Building the Kantorovich potential of five electrons on 10 sites of a honeycomb lattice

A finite lattice model has five electrons, at most two per site. Along two unit vectors at 60°, the sites are A (2,0), B (4,0), C (2,1), D (3,1), E (0,2), F (1,2), G (3,2), H (4,2), J (1,3), K (2,3):

    A   B
     C D
  E F   G H
     J K

The gate-screened pair energy 120(1/r − 1/√(r² + 4)) is rounded to w = 66, 24, 18, 9, 7, 5, 3 at squared distances r² = 1, 3, 4, 7, 9, 12, 16. A pair on one site has w = 100. The mean occupations are ρ = A 0.7, B 0.2, C 0.7, D 0.5, E 0.7, F 0.4, G 0.4, H 0.5, J 0.4, K 0.5. A plan is a mixture of configurations (lists of occupied sites) with these means, and V is the least mean repulsion of any plan. No quantum state with these occupations has less.

The pair energies are
    A   B   C   D   E   F   G   H   J   K
A 100  18  66  24  18  24   9   5   9   7
B     100  24  66   5   9  24  18   7   9
C         100  66  24  66  24   9  24  18
D             100   9  24  66  24  18  24
E                 100  66   7   3  24   9
F                     100  18   7  66  24
G                         100  66  24  66
H                             100   9  24
J                                 100  66
K                                     100

Given any potential u on the sites, call a configuration's repulsion minus its sum of u its net energy. If c is the lowest of the 1452 net energies, averaging gives V ≥ c + Σ u_i ρ_i. Start from u = 0. The lowest configurations are ABEHJ, ABEHK, so V ≥ c = 18 + 18 + 5 + 9 + 5 + 18 + 7 + 3 + 24 + 9 = 116.

If every lowest configuration has at most k electrons in a set S, but ρ(S) > k, raising u on S by δ gains δ(ρ(S) − k), until a fuller configuration ties. Each step scans many sets for an S with a large gain. It lists the configurations that are lowest, then one that ties with them soonest and its present net energy. A site written twice counts double, and is raised by 2δ.
1. S = CDFG has ρ = 2 but gets none from ABEHJ, ABEHK. ADEHJ has 1 there, at 143, so δ = 27. Now u = (0, 0, 27, 27, 0, 27, 27, 0, 0, 0), c = 116, V ≥ 170.
2. S = CDFG has ρ = 2 but gets at most 1 from ABEHJ, ABEHK, ADEHJ, BCEHK. ADFHK has 2 there, at 187 − 27 − 27 = 133, so δ = 17. Now u = (0, 0, 44, 44, 0, 44, 44, 0, 0, 0), c = 99, V ≥ 187.
3. S = ACEFJK has ρ = 3.4 but gets 3 from ADEHJ, ADFHK, BCEGJ, BCEHK. ACEHK has 4 there, at 183 − 44 = 139, so δ = 40. Now u = (40, 0, 84, 44, 40, 84, 44, 0, 40, 40), c = −21, V ≥ 203.
4. S = CD has ρ = 1.2 but gets 1 from ACEHK, ADEHJ, ADFHK, BCEGJ, BCEHK. CCEHK has 2 there, at 238 − 84 − 84 − 40 − 40 = −10, so δ = 11. Now u = (40, 0, 95, 55, 40, 84, 44, 0, 40, 40), c = −32, V ≥ 205.2.
5. S = ABCDEFGH has ρ = 4.1 but gets 4 from ACEHK, ADEHJ, ADFHK, BCEGJ, BCEHK, CCEHK. ADEFH has 5 there, at 204 − 40 − 55 − 40 − 84 = −15, so δ = 17. Now u = (57, 17, 112, 72, 57, 101, 61, 17, 40, 40), c = −100, V ≥ 206.9.
6. S = ABCD has ρ = 2.1 but gets 2 from ACEHK, ADEFH, ADEHJ, ADFHK, BCEGJ, BCEHK, CCEHK. ABCEG has 3 there, at 219 − 57 − 17 − 112 − 57 − 61 = −85, so δ = 15. Now u = (72, 32, 127, 87, 57, 101, 61, 17, 40, 40), c = −130, V ≥ 208.4.
7. S = ACDEFGJK has ρ = 4.3 but gets at most 4 from ABCEG, ABCEK, ACEHK, ADEFH, ADEHJ, ADFHK, BCEGJ, BCEHK, CCEHK. ACEGJ has 5 there, at 229 − 72 − 127 − 57 − 61 − 40 = −128, so δ = 2. Now u = (74, 32, 129, 89, 59, 103, 63, 17, 42, 42), c = −138, V ≥ 209.
8. S = CDDG has ρ = 2.1 but gets at most 2 from ABCEG, ABCEK, ACEGJ, ACEHK, ADEFH, ADEFK, ADEHJ, ADFHK, BCEGJ, CCEHK. BCCEG has 3 there, at 280 − 32 − 129 − 129 − 59 − 63 = −132, so δ = 6. Now u = (74, 32, 135, 101, 59, 103, 69, 17, 42, 42), c = −150, V ≥ 209.6.

The lowest configurations can now be mixed into ρ, and such a plan attains the bound:
probability | configuration | repulsion | sum of u
0.3 | ADFHK | 24 + 24 + 5 + 7 + 24 + 24 + 24 + 7 + 24 + 24 = 187 | 337
0.2 | ACEGJ | 66 + 18 + 9 + 9 + 24 + 24 + 24 + 7 + 24 + 24 = 229 | 379
0.1 | ADEFK | 24 + 18 + 24 + 7 + 9 + 24 + 24 + 66 + 9 + 24 = 229 | 379
0.1 | ADEHJ | 24 + 18 + 5 + 9 + 9 + 24 + 18 + 3 + 24 + 9 = 143 | 293
0.1 | BCCEG | 24 + 24 + 5 + 24 + 100 + 24 + 24 + 24 + 24 + 7 = 280 | 430
0.1 | BCEGJ | 24 + 5 + 24 + 7 + 24 + 24 + 24 + 7 + 24 + 24 = 187 | 337
0.1 | CCEHK | 100 + 24 + 9 + 18 + 24 + 9 + 18 + 3 + 9 + 24 = 238 | 388
Hence V = 0.3·187 + 0.2·229 + 0.1·229 + 0.1·143 + 0.1·280 + 0.1·187 + 0.1·238 = 209.6, which is 227.22 below the mean field, ½Σ_ij w_ij ρ_i ρ_j = 436.82. Relative to that 227.22, the gap was 41% initially, 9.9% after step 2, 1.9% after step 4, 0.53% after step 6 and 0.26% after step 7.

A state with this density exceeds V by its mean net energy above c. The next configurations are BCCEK (2 above), ACDEK (4 above), ADEHK (4 above), ABCEK (6 above), ACEHK (6 above) and CDEHJ (6 above), which ties with one other. So any state with this density, quantum or classical, whose repulsion is at most 209.8 has at least 90% of its probability on the nine lowest ones.